Ground-state bootstrap of a triangle of double wells with a tail

On the whole of ℝ⁴, with ħ = 1, H = ½(p_x² + p_y² + p_z² + p_w²) + V and
  V = −2(x² + y² + z² + w²) + (x⁴ + y⁴ + z⁴ + w⁴) + 0.1[(x − y)⁴ + (x − z)⁴ + (y − z)⁴ + (z − w)⁴].
Bound the ground energy E₀ on both sides.

Bounds, including derived ones, are rounded outwards (lower ones down, upper ones up). Widths and growth factors come from the printed numbers.

Expanded, V = 1.2x⁴ − 0.4x³y − 0.4x³z + 0.6x²y² + 0.6x²z² − 0.4xy³ − 0.4xz³ + 1.2y⁴ − 0.4y³z + 0.6y²z² − 0.4yz³ + 1.3z⁴ − 0.4z³w + 0.6z²w² − 0.4zw³ + 1.1w⁴ − 2x² − 2y² − 2z² − 2w². The ground state is invariant under (x, y, z, w) → (−x, −y, −z, −w) and (x, y) → (y, x). The partial derivatives of V are
  V_x = 4.8x³ − 1.2x²y − 1.2x²z + 1.2xy² + 1.2xz² − 0.4y³ − 0.4z³ − 4x
  V_y = −0.4x³ + 1.2x²y − 1.2xy² + 4.8y³ − 1.2y²z + 1.2yz² − 0.4z³ − 4y
  V_z = −0.4x³ + 1.2x²z − 1.2xz² − 0.4y³ + 1.2y²z − 1.2yz² + 5.2z³ − 1.2z²w + 1.2zw² − 0.4w³ − 4z
  V_w = −0.4z³ + 1.2z²w − 1.2zw² + 4.4w³ − 4w
Stationarity, ⟨[H, O]⟩ = 0, gives
  O = xp_x: ⟨p_x²⟩ = 4.8⟨x⁴⟩ − 1.2⟨x³y⟩ − 1.2⟨x³z⟩ + 1.2⟨x²y²⟩ + 1.2⟨x²z²⟩ − 0.4⟨xy³⟩ − 0.4⟨xz³⟩ − 4⟨x²⟩
  O = zp_z: ⟨p_z²⟩ = −0.4⟨x³z⟩ + 1.2⟨x²z²⟩ − 1.2⟨xz³⟩ − 0.4⟨y³z⟩ + 1.2⟨y²z²⟩ − 1.2⟨yz³⟩ + 5.2⟨z⁴⟩ − 1.2⟨z³w⟩ + 1.2⟨z²w²⟩ − 0.4⟨zw³⟩ − 4⟨z²⟩
  O = wp_w: ⟨p_w²⟩ = −0.4⟨z³w⟩ + 1.2⟨z²w²⟩ − 1.2⟨zw³⟩ + 4.4⟨w⁴⟩ − 4⟨w²⟩
  O = xp_z − zp_x: −0.4⟨x⁴⟩ − 3.6⟨x³z⟩ + 1.2⟨x²yz⟩ − 0.4⟨xy³⟩ − 1.2⟨xyz²⟩ + 4⟨xz³⟩ − 1.2⟨xz²w⟩ + 1.2⟨xzw²⟩ − 0.4⟨xw³⟩ + 0.4⟨y³z⟩ + 0.4⟨z⁴⟩ = 0
  O = xp_w − wp_x: −4.8⟨x³w⟩ + 1.2⟨x²yw⟩ + 1.2⟨x²zw⟩ − 1.2⟨xy²w⟩ − 0.4⟨xz³⟩ − 1.2⟨xzw²⟩ + 4.4⟨xw³⟩ + 0.4⟨y³w⟩ + 0.4⟨z³w⟩ = 0
  O = yp_z − zp_y: −0.4⟨x³y⟩ + 0.4⟨x³z⟩ + 1.2⟨xy²z⟩ − 1.2⟨xyz²⟩ − 0.4⟨y⁴⟩ − 3.6⟨y³z⟩ + 4⟨yz³⟩ − 1.2⟨yz²w⟩ + 1.2⟨yzw²⟩ − 0.4⟨yw³⟩ + 0.4⟨z⁴⟩ = 0
So E₀ = ⟨ε⟩, with ε = 3.6x⁴ − 1.2x³y − 1.2x³z + 1.8x²y² + 1.8x²z² − 1.2xy³ − 1.2xz³ + 3.6y⁴ − 1.2y³z + 1.8y²z² − 1.2yz³ + 3.9z⁴ − 1.2z³w + 1.8z²w² − 1.2zw³ + 3.3w⁴ − 4x² − 4y² − 4z² − 4w².

Every state has ⟨O†O⟩ ≥ 0, and the ground state also has ⟨O†[H, O]⟩ ≥ 0, as O cannot lower its energy. For O = ∂_x + W, with a polynomial W, these are ⟨P⟩ ≥ 0 and ⟨N⟩ ≥ 0, where
  P = xV_x + W² − W_x, N = ½V_xx − 2WV_x + 0.5|∇W|², and likewise in the other variables.

From below:
  O = ∂_x + x − 0.4y − 0.3z − 0.1w: P₁ = 4.8x⁴ − 1.2x³y − 1.2x³z + 1.2x²y² + 1.2x²z² − 0.4xy³ − 0.4xz³ − 3x² − 0.8xy − 0.6xz − 0.2xw + 0.16y² + 0.24yz + 0.08yw + 0.09z² + 0.06zw + 0.01w² − 1
  O = ∂_y − 0.4x + y − 0.3z − 0.1w: P₂ = −0.4x³y + 1.2x²y² − 1.2xy³ + 4.8y⁴ − 1.2y³z + 1.2y²z² − 0.4yz³ + 0.16x² − 0.8xy + 0.24xz + 0.08xw − 3y² − 0.6yz − 0.2yw + 0.09z² + 0.06zw + 0.01w² − 1
  O = ∂_z − 0.3x − 0.3y + 1.2z − 0.3w: P₃ = −0.4x³z + 1.2x²z² − 1.2xz³ − 0.4y³z + 1.2y²z² − 1.2yz³ + 5.2z⁴ − 1.2z³w + 1.2z²w² − 0.4zw³ + 0.09x² + 0.18xy − 0.72xz + 0.18xw + 0.09y² − 0.72yz + 0.18yw − 2.56z² − 0.72zw + 0.09w² − 1.2
  O = ∂_w − 0.1x − 0.1y − 0.3z + 0.8w: P₄ = −0.4z³w + 1.2z²w² − 1.2zw³ + 4.4w⁴ + 0.01x² + 0.02xy + 0.06xz − 0.16xw + 0.01y² + 0.06yz − 0.16yw + 0.09z² − 0.48zw − 3.36w² − 0.8
  ε − 0.5P₁ − 0.5P₂ − 0.5P₃ − 0.5P₄ = 1.2x⁴ − 0.4x³y − 0.4x³z + 0.6x²y² + 0.6x²z² − 0.4xy³ − 0.4xz³ + 1.2y⁴ − 0.4y³z + 0.6y²z² − 0.4yz³ + 1.3z⁴ − 0.4z³w + 0.6z²w² − 0.4zw³ + 1.1w⁴ − 2.63x² + 0.7xy + 0.51xz + 0.05xw − 2.63y² + 0.51yz + 0.05yw − 2.855z² + 0.54zw − 2.375w² + 2
This is −2.2 plus a sum of squares, whose exact Gram matrix has size 11.
Hence E₀ ≥ −2.2.

From above:
  O = ∂_x + 2.8x − 0.1y: N₅ = −26.88x⁴ + 7.68x³y + 6.72x³z − 6.96x²y² − 0.24x²yz − 6.72x²z² + 2.48xy³ + 0.24xyz² + 2.24xz³ − 0.08y⁴ − 0.08yz³ + 29.6x² − 2xy − 1.2xz + 0.6y² + 0.6z² + 1.925
  O = ∂_y − 0.1x + 2.8y: N₆ = −0.08x⁴ + 2.48x³y − 6.96x²y² + 7.68xy³ − 0.24xy²z + 0.24xyz² − 0.08xz³ − 26.88y⁴ + 6.72y³z − 6.72y²z² + 2.24yz³ + 0.6x² − 2xy + 29.6y² − 1.2yz + 0.6z² + 1.925
  O = ∂_z + 2.7z − 0.1w: N₇ = 2.16x³z − 0.08x³w − 6.48x²z² + 0.24x²zw + 6.48xz³ − 0.24xz²w + 2.16y³z − 0.08y³w − 6.48y²z² + 0.24y²zw + 6.48yz³ − 0.24yz²w − 28.08z⁴ + 7.52z³w − 6.72z²w² + 2.4zw³ − 0.08w⁴ + 0.6x² − 1.2xz + 0.6y² − 1.2yz + 29.4z² − 2zw + 0.6w² + 1.65
  O = ∂_w − 0.1z + 2.7w: N₈ = −0.08z⁴ + 2.4z³w − 6.72z²w² + 7.36zw³ − 23.76w⁴ + 0.6z² − 2zw + 28.2w² + 1.65
  −ε − 0.14N₅ − 0.14N₆ − 0.157N₇ − 0.143N₈ = 0.1744x⁴ − 0.2224x³y − 0.07992x³z + 0.01256x³w + 0.1488x²y² + 0.0336x²yz + 0.15816x²z² − 0.03768x²zw − 0.2224xy³ + 0.0336xy²z − 0.0672xyz² − 0.11976xz³ + 0.03768xz²w + 0.1744y⁴ − 0.07992y³z + 0.01256y³w + 0.15816y²z² − 0.03768y²zw − 0.11976yz³ + 0.03768yz²w + 0.52z⁴ − 0.32384z³w + 0.216z²w² − 0.22928zw³ + 0.11024w⁴ − 0.3222x² + 0.56xy + 0.3564xz − 0.3222y² + 0.3564yz − 0.8696z² + 0.6zw − 0.1268w² − 1.034
This is −1.8 plus a sum of squares, whose exact Gram matrix has size 11.
Hence E₀ ≤ 1.8.

Give weight 1 to x, y, z and w and weight 2 to each momentum. Both conditions, for all O up to a total weight, and stationarity, for products of two such O, form a semidefinite program in the moments. Its least and greatest ⟨H⟩ bound E₀, and its duals are checked exactly. The width between the bounds is relative to the zero-point energy, E₀ − min V ≈ 4.22.

constraints | free moments | lower | upper | width | seconds
⟨V⟩ with position moments only | 29 | −4.0001 | none | — | 0.04
weight 2, without ⟨O†[H, O]⟩ ≥ 0 | 26 | −2.07 | none | — | 0.06
weight 2 (19 operators) | 26 | −2.07 | 1.52 | 0.85 | 0.09
weight 3 (55 operators) | 88 | 0.132 | 0.87 | 0.17 | 0.8
weight 4 (140 operators) | 228 | 0.2173 | 0.35 | 0.031 | 19

Trial states give E₀ ≤ 0.43 (Hartree product) and E₀ ≤ 0.2193 (15 oscillator states a variable). The bootstrap's upper bound passes the first at weight 4.

With constraints left out at weight 3, each bound's distance from the opposite end of the best interval, [0.2173, 0.2193], grows by the factor in brackets:

restriction | lower | upper
no O above weight 2 mixes three variables | 0.131 (×1.0) | 0.87 (×1.0)
⟨O†O⟩ only without momenta | −3.51 (×43) | 1.40 (×1.8)
⟨O†[H, O]⟩ ≥ 0 only to weight 2, stationarity kept | −2.07 (×26) | 1.52 (×2.0)
⟨O†O⟩ only to weight 2 | −2.07 (×26) | 1.51 (×2.0)
no O of weight 3 acts on z | −0.58 (×9.2) | 1.07 (×1.3)

The same constraints bound other means. The further columns are uncertified.

mean of | certified at weight 3 | a loose optimum at weight 2, without ⟨O†[H, O]⟩ ≥ 0 | Hartree product state
x² | [0.38, 0.67] | 0.90 | 0.45
z² | [0.34, 0.65] | 0.81 | 0.40
w² | [0.40, 0.71] | 0.97 | 0.50
xy | [−0.01, 0.43] | 0.55 | 0.064
zw | [−0.06, 0.42] | 0.49 | 0.047
yw | [−0.21, 0.39] | 0.41 | 0.047
x⁴ | [0.44, 0.85] | 0.85 | 0.48
p_x² | [0.67, 1.11] | 0.51 | 0.74

O = x + y + 0.64z + 0.53w − 0.13x³ − 0.09x²y − 0.09xy² − 0.13y³ has zero mean, ⟨O[H, O]⟩ ≤ 1.0517 and ⟨O²⟩ ≥ 0.8531, so E₁ − E₀ ≤ 1.233 (diagonalization gives 0.504). The variance of z is at least 0.34, so the dipole sum rule makes its polarizability at least 4 × 0.34² ≥ 0.462. The harmonic approximation min V + ½Σω, with min V ≈ −4 and ω ≈ 2.83, 2.83, 2.83, 2.83, gives 1.66, which is provably too high.